A ladder of bounds on the lowest ¹A₁, ³B₂ and ¹B₂ levels of LiHe₂⁵⁺ (isosceles triangle with apex angle 120°, R = 2 bohr)

Two electrons move in the continuum around fixed nuclei: He(1) and He(2) are each a distance R from Li, at an angle of 120°, where R = 2. In atomic units Ĥ = h₁ + h₂ + 1/r₁₂, with h = −∇²/2 − 2/r_He(1) − 3/r_Li − 2/r_He(2). Energies omit the nuclear repulsion, 2·6/2 + 4/3.464 ≈ 7.155. The point group is C2v, with He(1) at (0, 1.73, −0.43), Li at (0, 0, 0.57) and He(2) at (0, −1.73, −0.43). In each of the sectors ¹A₁ (totally symmetric), ³B₂ (transforming like y) and ¹B₂, the levels are E₀ ≤ E₁ ≤ …, with each multiplet counted once. Enclose E₀.

Bounds are rounded outwards (lower ones and ρ down, upper ones up). Percentage gaps come from the printed numbers.

The simplest bound unites the centres. With the hydrogen-like g_A = −∇²/2 − 7/r_A, h = (2/7)g_He(1) + (3/7)g_Li + (2/7)g_He(2), so dropping the repulsion and filling each g's shells gives at least −49 for singlets (1s²) and −30.625 for triplets (1s 2s). The states of h below −1.14 are counted by the eigenvalues above 1 of its Birman–Schwinger kernel. Expanding that in 1950 Sturmians, with a bound on the rest, shows that eigenvalue number 29 is at most 0.991, so there are only 28: 12×a₁ + 7×b₂ + 6×b₁ + 3×a₂. Gaussian orbitals |i⟩ approximate those, and 3×b₂ + 4×a₁ + 2×b₁ + a₂ more allow for correlation. Bounds on their residuals prove h ≥ Σ eᵢ|i⟩⟨i| − 1.14(1 − P), where P projects on all 38. These are the main ones used below, with their radius about the centre of charge, their mean inverse distance from each kind of centre (which shows where they sit) and their e:

orbital | √⟨r²⟩ | ⟨1/r_He(1)⟩ | ⟨1/r_Li⟩ | e
1a₁ | 0.796 | 0.51 | 2.99 | −6.522
1b₂ | 1.80 | 1.14 | 0.57 | −4.182
2a₁ | 1.80 | 1.13 | 0.62 | −4.154
3a₁ | 1.6 | 0.59 | 0.81 | −2.905
2b₂ | 1.7 | 0.64 | 0.85 | −2.702
4a₁ | 2.0 | 0.49 | 0.88 | −2.551
3b₂ | 2.5 | 0.52 | 0.49 | −2.039

¹A₁ has 16·17/2 (a₁⊗a₁) + 10·11/2 (b₂⊗b₂) + 8·9/2 (b₁⊗b₁) + 4·5/2 (a₂⊗a₂) = 237 configurations. ³B₂ has 16·10 (a₁⊗b₂) + 8·4 (b₁⊗a₂) = 192 configurations. ¹B₂ has 16·10 (a₁⊗b₂) + 8·4 (b₁⊗a₂) = 192 configurations. Without repulsion a configuration has its bare energy, the sum of its e. A state with an electron outside P is only known to lie above −6.522 − 1.14 = −7.662, a ceiling on every bound from these orbitals. Bazley's projection restores part of the repulsion: by Cauchy–Schwarz, 1/r₁₂ is at least the operator that is (Q r₁₂ Q)⁻¹ on a set Q of configurations and 0 elsewhere, so that replacement lowers every level.

Alone in Q, a configuration is lifted by 1/⟨r₁₂⟩, which is less than its true ⟨1/r₁₂⟩, while the others stay at their bare energies. The lowest few are:

sector | configuration | bare | ⟨r₁₂⟩ | bare + 1/⟨r₁₂⟩ | ⟨1/r₁₂⟩
¹A₁ | (1a₁)² | −6.522 − 6.522 = −13.044 | 0.7352 | −11.68 | 1.87
¹A₁ | 1a₁ 2a₁ | −6.522 − 4.154 = −10.676 | 1.964 | −10.17 | 0.618
¹A₁ | 1a₁ 3a₁ | −6.522 − 2.905 = −9.427 | 1.584 | −8.80 | 0.838
¹A₁ | 1a₁ 4a₁ | −6.522 − 2.551 = −9.073 | 1.795 | −8.52 | 0.799
³B₂ | 1a₁ 1b₂ | −6.522 − 4.182 = −10.704 | 1.987 | −10.20 | 0.556
³B₂ | 1a₁ 2b₂ | −6.522 − 2.702 = −9.224 | 1.670 | −8.63 | 0.741
³B₂ | 1a₁ 3b₂ | −6.522 − 2.039 = −8.561 | 2.447 | −8.15 | 0.481
³B₂ | 1b₂ 2a₁ | −4.182 − 4.154 = −8.336 | 3.216 | −8.03 | 0.333
¹B₂ | 1a₁ 1b₂ | −6.522 − 4.182 = −10.704 | 1.945 | −10.19 | 0.587
¹B₂ | 1a₁ 2b₂ | −6.522 − 2.702 = −9.224 | 1.568 | −8.59 | 0.889
¹B₂ | 1a₁ 3b₂ | −6.522 − 2.039 = −8.561 | 2.437 | −8.15 | 0.503
¹B₂ | 1b₂ 2a₁ | −4.182 − 4.154 = −8.336 | 1.118 | −7.44 | 1.23

With Q made of all configurations of the lowest orbitals (38 s in all), each sector's first two levels are bounded as follows:

orbitals | size of Q in ¹A₁ | E₀ ≥ | E₁ ≥ | size of Q in ³B₂ | E₀ ≥ | E₁ ≥ | size of Q in ¹B₂ | E₀ ≥ | E₁ ≥
1 | 1 | −11.684 | −10.676 | 0 | −10.704 | −9.224 | 0 | −10.704 | −9.224
2 | 2 | −11.684 | −10.676 | 1 | −10.201 | −9.224 | 1 | −10.190 | −9.224
3 | 4 | −11.667 | −10.145 | 2 | −10.200 | −9.224 | 2 | −10.187 | −9.224
4 | 5 | −11.665 | −10.145 | 2 | −10.200 | −9.224 | 2 | −10.187 | −9.224
6 | 10 | −11.657 | −10.137 | 6 | −10.185 | −8.601 | 6 | −10.171 | −8.561
9 | 20 | −11.618 | −10.121 | 11 | −10.184 | −8.595 | 11 | −10.170 | −8.561
13 | 35 | −11.613 | −10.116 | 26 | −10.178 | −8.592 | 26 | −10.162 | −8.542
28 | 133 | −11.597 | −10.111 | 102 | −10.175 | −8.575 | 102 | −10.159 | −8.520
33 | 184 | −11.579 | −10.108 | 147 | −10.173 | −8.566 | 147 | −10.157 | −8.506
38 | 237 | −11.482 | −10.094 | 192 | −10.170 | −8.542 | 192 | −10.154 | −8.473

For a normalized ψ of K symmetrized correlated Gaussians, λ = ⟨Ĥ⟩ is an upper bound and r = (Ĥ − λ)ψ is the residual. If λ < ρ ≤ E₁, then (Ĥ − E₀)(Ĥ − ρ) ≥ 0, which gives Temple's E₀ ≥ λ − ‖r‖²/(ρ − λ). Even with half its kinetic energy, h is certified to stay above −12.9. So with T the electrons' kinetic energy and any s > 0, Ĥ + c ≥ (T + s)/2 for c = 25.8 + s/2. Dividing the product by Ĥ + c discounts the residual's short wavelengths, and gives the weighted bound E₀ ≥ λ − μ(ρ + c)/(ρ − λ) for a certified μ ≥ 2⟨r|(T + s)⁻¹|r⟩. Both norms are rounded up far enough to cover the rounding of λ.

¹A₁ has ρ = −10.094, s = 5 and c = 28.3:

K | λ | ‖r‖² | μ | Temple's bound | weighted bound | seconds
4 | −11.261 | 23.1 | 0.116 | −31.1 | −13.071 | 0.4
8 | −11.306 | 13.5 | 0.0334 | −22.5 | −11.808 | 0.7
16 | −11.321 | 7.63 | 0.00688 | −17.54 | −11.424 | 1.6
32 | −11.3242 | 2.83 | 0.000739 | −13.63 | −11.3352 | 3.0
64 | −11.32450 | 1.19 | 7.32×10⁻⁵ | −12.292 | −11.32559 | 7.7
128 | −11.324528 | 0.491 | 6.82×10⁻⁶ | −11.724 | −11.324629 | 22
256 | −11.3245305 | 0.300 | 9.85×10⁻⁷ | −11.569 | −11.3245451 | 85

In the last row ρ − λ = 1.2305305, so the weighted bound subtracts 9.85×10⁻⁷·18.206/1.2305305 ≤ 0.0000146.

³B₂ has ρ = −8.542, s = 5 and c = 28.3:

K | λ | ‖r‖² | μ | Temple's bound | weighted bound | seconds
4 | −10.001 | 20.9 | 0.190 | −24.4 | −12.575 | 0.2
8 | −10.085 | 14.7 | 0.0517 | −19.62 | −10.748 | 0.5
16 | −10.109 | 7.03 | 0.00972 | −14.60 | −10.232 | 1.1
32 | −10.1133 | 3.54 | 0.00146 | −12.37 | −10.1317 | 2.5
64 | −10.11393 | 1.09 | 0.000151 | −10.808 | −10.11583 | 6.7
128 | −10.113986 | 0.546 | 1.26×10⁻⁵ | −10.462 | −10.114145 | 23
256 | −10.1139910 | 0.239 | 2.20×10⁻⁶ | −10.267 | −10.1140187 | 77

In the last row ρ − λ = 1.5719910, so the weighted bound subtracts 2.20×10⁻⁶·19.758/1.5719910 ≤ 0.0000277.

¹B₂ has ρ = −8.473, s = 5 and c = 28.3:

K | λ | ‖r‖² | μ | Temple's bound | weighted bound | seconds
4 | −9.988 | 21.0 | 0.185 | −23.9 | −12.410 | 0.2
8 | −10.071 | 14.6 | 0.0459 | −19.21 | −10.641 | 0.6
16 | −10.0906 | 6.29 | 0.00802 | −13.98 | −10.1890 | 1.2
32 | −10.0940 | 3.18 | 0.00122 | −12.06 | −10.1090 | 2.6
64 | −10.09453 | 1.42 | 0.000133 | −10.971 | −10.09616 | 7.1
128 | −10.094582 | 0.475 | 1.33×10⁻⁵ | −10.388 | −10.094745 | 21
256 | −10.0945869 | 0.243 | 2.62×10⁻⁶ | −10.245 | −10.0946190 | 74

In the last row ρ − λ = 1.6215869, so the weighted bound subtracts 2.62×10⁻⁶·19.827/1.6215869 ≤ 0.0000321.

Here are the lower bounds together. In brackets is each one's gap to the best upper bound, relative to the ionization energy (the ion's ground energy, from a separate trial function, less this level's upper bound: −6.509 + 11.324 = 4.815 for ¹A₁, −6.509 + 10.113 = 3.604 for ³B₂, −6.509 + 10.094 = 3.585 for ¹B₂).

method | ¹A₁ | ³B₂ | ¹B₂
united centres | −49 (782%) | −30.625 (569%) | −49 (1085%)
bare | −13.044 (36%) | −10.704 (16%) | −10.704 (17%)
Bazley, one configuration | −11.684 (7.5%) | −10.201 (2.4%) | −10.190 (2.7%)
Bazley, 38 orbitals | −11.482 (3.3%) | −10.170 (1.6%) | −10.154 (1.7%)
Temple | −11.569 (5.1%) | −10.267 (4.2%) | −10.245 (4.2%)
weighted | −11.3245451 (0.00030%) | −10.1140187 (0.00077%) | −10.0946190 (0.00090%)
E₀ ∈ | [−11.3245451, −11.3245305] | [−10.1140187, −10.1139910] | [−10.0946190, −10.0945869]

³B₂ − ¹A₁ is in [1.2105118, 1.2105541], and the first row whose bound on ³B₂ proves that order is "bare". ¹B₂ − ¹A₁ is in [1.2299115, 1.2299582], and the first row whose bound on ¹B₂ proves that order is "bare". Adding at least 7.154 for the centres puts ¹A₁ above −4.171, at least 3.051 above separated ground-state Li⁺ + He²⁺ + He²⁺ (at most −(3 − 5/16)² ≤ −7.222, by a screened 1s² trial function). Adding at least 7.154 for the centres puts ³B₂ above −2.961, at least 3.539 above separated ground-state Li²⁺ + He⁺ + He²⁺ (−9/2 − 2 = −6.5). With only ³A₁ ≥ −10.146 from Bazley's projection, this does not prove ³B₂ to be the lowest triplet. The last trial functions have these means, which are not bounds (Σ runs over the electrons, and equivalent centres are averaged):

state | kinetic energy | r₁₂ | 1/r₁₂ | Σ1/r_He(1) | Σ1/r_Li
¹A₁ | 7.117 | 0.903 | 1.521 | 1.035 | 5.275
³B₂ | 6.498 | 2.06 | 0.529 | 1.650 | 3.514
¹B₂ | 6.593 | 2.05 | 0.539 | 1.657 | 3.532